A ground-state bootstrap for a spin-½ chain with ZZZ, XX and ZZ terms

Each site n ∈ ℤ has a spin ½, with Pauli matrices Xₙ, Yₙ, Zₙ, and

H = Σₙ [ZₙZₙ₊₁Zₙ₊₂ + 0.5 XₙXₙ₊₁ − 0.75 ZₙZₙ₊₁].

Without a trial state, bound ⟨XₙXₙ₊₁⟩ and the energy per site, e, in every translation-invariant ground state.

Bounds are rounded outwards (lower ones down, upper ones up). Widths and percentages come from the printed bounds.

A ground state is stationary and no local operator A can lower its energy, so ⟨[H, A]⟩ = 0 and ⟨A†[H, A]⟩ ≥ 0. Here

[H, Xₙ] = 2i(−0.75Zₙ₋₁Yₙ − 0.75YₙZₙ₊₁ + Zₙ₋₂Zₙ₋₁Yₙ + Zₙ₋₁YₙZₙ₊₁ + YₙZₙ₊₁Zₙ₊₂),
[H, Yₙ] = 2i(0.5Xₙ₋₁Zₙ + 0.75Zₙ₋₁Xₙ + 0.75XₙZₙ₊₁ + 0.5ZₙXₙ₊₁ − Zₙ₋₂Zₙ₋₁Xₙ − Zₙ₋₁XₙZₙ₊₁ − XₙZₙ₊₁Zₙ₊₂),
[H, Zₙ] = 2i(−0.5Xₙ₋₁Yₙ − 0.5YₙXₙ₊₁).

A semidefinite program over locally translation-invariant density matrices on four spins gives only ⟨XₙXₙ₊₁⟩ ≥ −1. Each line adds one equation, or the real part of one inequality, rescaled and with its strings translated to the origin. It was picked for its gain and brevity, from up to 12 violated ones tried at that step. Its value at the previous optimum and the program's new bound follow. Any last steps that gained almost nothing are left out.
- A = 2X₁ − iZ₁Y₂: ⟨4X₁X₂ + 15Z₁Z₂ − 8X₁X₂Z₃ − 8Z₁X₂X₃ − 30Z₁Z₂Z₃⟩ ≥ 0 (was −4.00), and now ⟨XₙXₙ₊₁⟩ ≥ −0.994.

Starting afresh from ⟨XₙXₙ₊₁⟩ ≤ 1:
- A = 3Z₁ + iY₁X₂: ⟨20X₁X₂ − 3Z₁Z₂ + 6X₁X₃ + 4Z₁Z₂Z₃⟩ ≤ −6 (was 26.00), and now ⟨XₙXₙ₊₁⟩ ≤ 0.114.
- A = X₁X₂ + Y₁Y₂ + 2Z₁Z₂: ⟨5X₁X₂ − 3Z₁Z₂ − 4X₁X₃ + 3Z₁Z₃ + 4Z₁Z₂Z₃ − 2Z₁Z₂Z₄ − 2Z₁Z₃Z₄⟩ ≤ 0 (was 2.90), and now ⟨XₙXₙ₊₁⟩ ≤ 0.069.
- A = Z₁ + Z₂: ⟨2X₁X₂ − Y₁Y₂⟩ ≤ 0 (was 0.26), and now ⟨XₙXₙ₊₁⟩ ≤ 0.051.
- A = Z₁ − Z₂: ⟨2X₁X₂ + Y₁Y₂⟩ ≤ 0 (was 0.20), and now ⟨XₙXₙ₊₁⟩ ≤ 0.001.

Starting afresh from e ≤ 1.362:
- A = 3Y₂ − iZ₁X₂: ⟨24Z₁ − 20X₁X₂ − 6Y₁Y₂ + 30Z₁Z₂ − 9Z₁Z₃ − 60Z₁Z₂Z₃ + 12Z₁Z₃Z₄⟩ ≥ 9 (was −82.25), and now e ≤ 0.182.
- A = Z₁ + iY₁X₂: ⟨4X₁X₂ − 3Z₁Z₂ + 2X₁X₃ + 4Z₁Z₂Z₃⟩ ≤ −2 (was 3.14), and now e ≤ 0.001.
- A = 2X₁X₂ − iX₁Y₂ − 2Y₁Y₂: ⟨12Z₁ − 10X₁X₂ + 11Z₁Z₂ + 24Z₁Z₃ − 4Z₁X₂X₃ − 24Z₁Z₂Z₃ − 16Z₁Z₂Z₄ − 16Z₁Z₃Z₄ − 16Z₁Z₂Z₃Z₄⟩ ≥ 0 (was −40.00), and now e ≤ −0.023.

The state may be averaged over complex conjugation and over the Pauli strings that commute with H, which settles many equations. With the remaining ones that fit the window (for single strings A within it), and the inequalities of all A on k adjacent spins, the bounds are as follows. Widths are those of e, relative to the estimate |e| ≈ 1.78577 from the trial state below.

spins | k | equations | ⟨XₙXₙ₊₁⟩ | e | width / |e| | time
3 | 1 | 0 | −1 to 0.001 | −1.858 to 0.141 | 112% | 0.06 s
4 | 2 | 2 | −0.991 to −0.058 | −1.787 to −0.209 | 88% | 0.1 s
5 | 3 | 12 | −0.675 to −0.142 | −1.787 to −0.535 | 70% | 0.7 s
6 | 3 | 56 | −0.591 to −0.142 | −1.786 to −0.557 | 69% | 8 s

A matrix-product state of bond dimension 16 has ⟨XₙXₙ₊₁⟩ = −0.1434 and proves e ≤ −1.78577. On six spins:

conditions | ⟨XₙXₙ₊₁⟩
equations only | −0.869 to 0.785
equations, k = 1 | −0.869 to 0.001
equations, k = 2 | −0.824 to −0.078
equations, k = 3 | −0.591 to −0.142
e ≤ −1.78577 only | −0.154 to −0.135
equations, k = 3, e ≤ −1.78577 | −0.1447 to −0.1433

The interval from commutators, of width 0.449, is 24 times wider than the one from the trial energy, of width 0.019. Without a trial state, the best bounds are −0.591 ≤ ⟨XₙXₙ₊₁⟩ ≤ −0.142 and −1.786 ≤ e ≤ −0.557. They come from the first table's row for six spins. The programs' certificates are not printed.